C–D stretches of 3-bromopropyne, deuterated, with 4 quanta

In 3-bromopropyne (SMILES C#CCBr), take 2 C–D bonds that share their C atom (with D in place of H), namely those of the CD₂ group, and no other motion. With Δrᵢ a bond's extension and Morse parameters a = 1.96 Å⁻¹, let xᵢ = aᵢΔrᵢ ∈ ℝ, pᵢ = −i∂/∂xᵢ and yᵢ = 1 − exp(−xᵢ). Masses, angles and B3LYP/def2-SVP force constants, rounded, give in cm⁻¹

H = 37.6(p₁² + p₂²) − 3.55p₁p₂ + 35200(y₁² + y₂²) + 420y₁y₂.

With eigenvalues E₀ ≤ E₁ ≤ … counted by multiplicity, enclose the cluster E₁₀ to E₁₄, in which the bonds share 4 quanta. All claims are about this model, not about experiment.

Bounds, including derived ones and the highest Ritz value, are rounded outwards (lower ones down, upper ones up), and the fraction paid for each cross term is rounded up. Percentages come from the printed numbers.

Uncoupled, the Morse levels are 2300.887(v + ½) − 37.6(v + ½)². In products of those states the cluster's diagonal energies are 10734.6 for |40⟩, |04⟩; 10961.6 for |31⟩, |13⟩; 11037.2 for |22⟩. Moving one quantum gives elements such as ⟨40|H|31⟩ = −83.2 and ⟨31|H|22⟩ = −102.1; for harmonic bonds 1 and 2 with a single quantum it would be −1.775·30.60 + 210/30.60 = −47.5, where 30.60 is √(35200/37.6). The eigenvalues of this block are the usual local-mode estimate, and are not bounds.

To count levels, pay for each cross term out of its two squares (2|ab| ≤ a² + b²). That leaves 0.952 of the pᵢ² terms and 0.994 of the yᵢ² terms, so H is at least a sum of Morse oscillators with levels 2238.241(v + ½) − 35.7952(v + ½)². It gives E₁₀ ≥ 10457.4, which is 237 too low. But it has just 15 states with at most 4 quanta, and the lowest of the others, |05⟩, proves E₁₅ ≥ 12337.6.

That is 1183 above the highest Ritz value in those 15 products, 11155.06, so Temple's inequality, with that Ritz vector's variance, gives E₁₄ ≥ 11133.38. For the other levels it would divide by spacings inside the cluster. Lehmann's method needs only the outer gap: if (H − λ)(H − 12337.6) is negative on a j-dimensional space, then E_(15−j) > λ. The table gives the distance between Lehmann's and Ritz's bounds before rounding (but with their floating-point margins), for three levels and for the widest in the cluster, which is also given relative to the cluster's spread of 455.

quanta in the basis | functions | E₀ | E₁₀ | E₁₄ | widest | widest/spread | time
≤ 4 | 15 | 8.7×10⁻⁵ | 11 | 22 | 22 | 4.8% | 30 ms
≤ 6 | 28 | 1.4×10⁻⁶ | 2.1 | 0.97 | 3.2 | 0.70% | 30 ms
≤ 8 | 45 | 3.1×10⁻⁷ | 0.024 | 0.028 | 0.034 | 0.0075% | 30 ms
≤ 10 | 66 | 3.6×10⁻⁷ | 0.00064 | 0.00076 | 0.0010 | 0.00022% | 40 ms

The best enclosures are 2281.40230 ≤ E₀ ≤ 2281.40231 and the following. The last column is the Ritz state's weight on products with all quanta in one bond, uncertified.

level | enclosure | block's eigenvalue | which is | weight
E₁₀ | [10694.0956, 10694.0964] | 10697.74 | too high | 0.81
E₁₁ | [10704.1771, 10704.1780] | 10707.91 | too high | 0.90
E₁₂ | [10874.6808, 10874.6819] | 10878.95 | too high | 0.17
E₁₃ | [10988.4963, 10988.4974] | 10992.59 | too high | 0.09
E₁₄ | [11148.8125, 11148.8133] | 11152.51 | too high | 0.01

The same calculation encloses the lower clusters. The lowest 2 levels of a cluster span [90.328, 90.329] with 1 quantum, [60.421, 60.422] with 2, [30.654, 30.655] with 3 and [10.080, 10.083] with 4. So for these C–D bonds the span provably shrinks from 1 to 4 quanta.

Gaps and ratios use the printed bounds unless stated. Intermediate decimals and uncertified values are each rounded from full precision.